Temple's inequality for Rydberg atoms with blockade on a triangle with a tail

The bonds ⟨ij⟩ are 1–2, 1–3, 2–3, 3–4. Each atom is 0 or 1 (excited, at energy δ), and bonded atoms are never both excited. Each allowed flip has amplitude −g. Enclose the lowest eigenvalue E₀ for
  (a) g = 1; δ = 0
  (b) g = 2 on site 3 and 1 elsewhere; δ = 0 on site 3 and 1 elsewhere

Bounds on energies and overlaps are rounded outwards (lower ones down, upper ones up). Percentages come from the rounded numbers as printed.

(a) No off-diagonal element is positive, so by Perron–Frobenius some ground state is nonnegative and has every symmetry. Up to the site permutation (1 2), the amplitudes (with their weights) are ψ₁ on 0000 (1), ψ₂ on 1000 (2), ψ₃ on 0010 (1), ψ₄ on 0001 (1), ψ₅ on 1001 (2). The weight w counts the configurations that share an amplitude. H is symmetric for the squared norm Σ wψ², and ⟨H⟩ = Σ wψ(Hψ)/Σ wψ². On the amplitudes, H acts as
  (Hψ)₁ = −2ψ₂ − ψ₃ − ψ₄
  (Hψ)₂ = −ψ₁ − ψ₅
  (Hψ)₃ = −ψ₁
  (Hψ)₄ = −ψ₁ − 2ψ₅
  (Hψ)₅ = −ψ₂ − ψ₄

Delete row and column 5. What is left maps (2, 1, 1, 1) to (−4, −2, −2, −2), so none of its levels is below the smallest entry-by-entry ratio of the second vector to the first (Barta). By interlacing, the second level of these equations is at least β = −2. Then ⟨(H − E₀)(H − β)⟩ ≥ 0 gives E₀ ≥ ⟨H⟩ − σ²/(β − ⟨H⟩), for a state of variance σ² with ⟨H⟩ < β (Temple), while E₀ ≤ ⟨H⟩.

ψ = (3, 2, 1, 3, 2) has Hψ = (−8, −5, −3, −7, −5), and
  ⟨ψ|ψ⟩ = 9 + 8 + 1 + 9 + 8 = 35
  ⟨ψ|Hψ⟩ = −24 − 20 − 3 − 21 − 20 = −88
  ⟨Hψ|Hψ⟩ = 64 + 50 + 9 + 49 + 50 = 222
So ⟨H⟩ = −88/35 ≤ −2.5142 and σ² = 222/35 − (88/35)² ≈ 0.0212. In terms of the three sums, Temple's bound is (β⟨ψ|Hψ⟩ − ⟨Hψ|Hψ⟩)/(β⟨ψ|ψ⟩ − ⟨ψ|Hψ⟩), so E₀ ≥ [−2·(−88) − 222]/[−2·35 + 88] = −23/9 ≥ −2.5556.

ψ = (15, 9, 6, 13, 9) has Hψ = (−37, −24, −15, −33, −22), and
  ⟨ψ|ψ⟩ = 225 + 162 + 36 + 169 + 162 = 754
  ⟨ψ|Hψ⟩ = −555 − 432 − 90 − 429 − 396 = −1902
  ⟨Hψ|Hψ⟩ = 1369 + 1152 + 225 + 1089 + 968 = 4803
So ⟨H⟩ = −1902/754 = −951/377 ≤ −2.5225 and σ² = 4803/754 − (1902/754)² ≈ 0.0068. Then E₀ ≥ [−2·(−1902) − 4803]/[−2·754 + 1902] = −999/394 ≥ −2.5356. This state's squared overlap with the ground state is at least (β − ⟨H⟩)/(β − E₀) (Eckart), and so by the lower bound at least 0.975.

Hence −2.5356 ≤ E₀ ≤ −2.5225, a gap of 0.52% of the trial energy's depth below the best unsymmetrized configuration (at 0). Numerically (uncertified) E₀ ≈ −2.5243, so the lower bound has 86% of the slack.

(b) Now
  (Hψ)₁ = −2ψ₂ − 2ψ₃ − ψ₄
  (Hψ)₂ = −ψ₁ + ψ₂ − ψ₅
  (Hψ)₃ = −2ψ₁
  (Hψ)₄ = −ψ₁ + ψ₄ − 2ψ₅
  (Hψ)₅ = −ψ₂ − ψ₄ + 2ψ₅

Delete row and column 1. What is left maps (2, 1, 3, 2) to (0, 0, −1, −1), so β = −1/2.

ψ = (3, 1, 2, 1, 0) has Hψ = (−7, −2, −6, −2, −2), and
  ⟨ψ|ψ⟩ = 9 + 2 + 4 + 1 = 16
  ⟨ψ|Hψ⟩ = −21 − 4 − 12 − 2 = −39
  ⟨Hψ|Hψ⟩ = 49 + 8 + 36 + 4 + 8 = 105
So ⟨H⟩ = −39/16 = −2.4375 and σ² = 105/16 − (39/16)² ≈ 0.6211. Then E₀ ≥ [−(1/2)·(−39) − 105]/[−(1/2)·16 + 39] = −171/62 ≥ −2.7581.

ψ = (13, 4, 10, 5, 2) has Hψ = (−33, −11, −26, −12, −5), and
  ⟨ψ|ψ⟩ = 169 + 32 + 100 + 25 + 8 = 334
  ⟨ψ|Hψ⟩ = −429 − 88 − 260 − 60 − 20 = −857
  ⟨Hψ|Hψ⟩ = 1089 + 242 + 676 + 144 + 50 = 2201
So ⟨H⟩ = −857/334 ≤ −2.5658 and σ² = 2201/334 − (857/334)² ≈ 0.0061. Then E₀ ≥ [−(1/2)·(−857) − 2201]/[−(1/2)·334 + 857] = −709/276 ≥ −2.5689. This state's squared overlap with the ground state is at least 0.998.

Hence −2.5689 ≤ E₀ ≤ −2.5658, a gap of 0.12% of the trial energy's depth below the best unsymmetrized configuration (at 0). Numerically E₀ ≈ −2.56752, so the upper bound has 55% of the slack.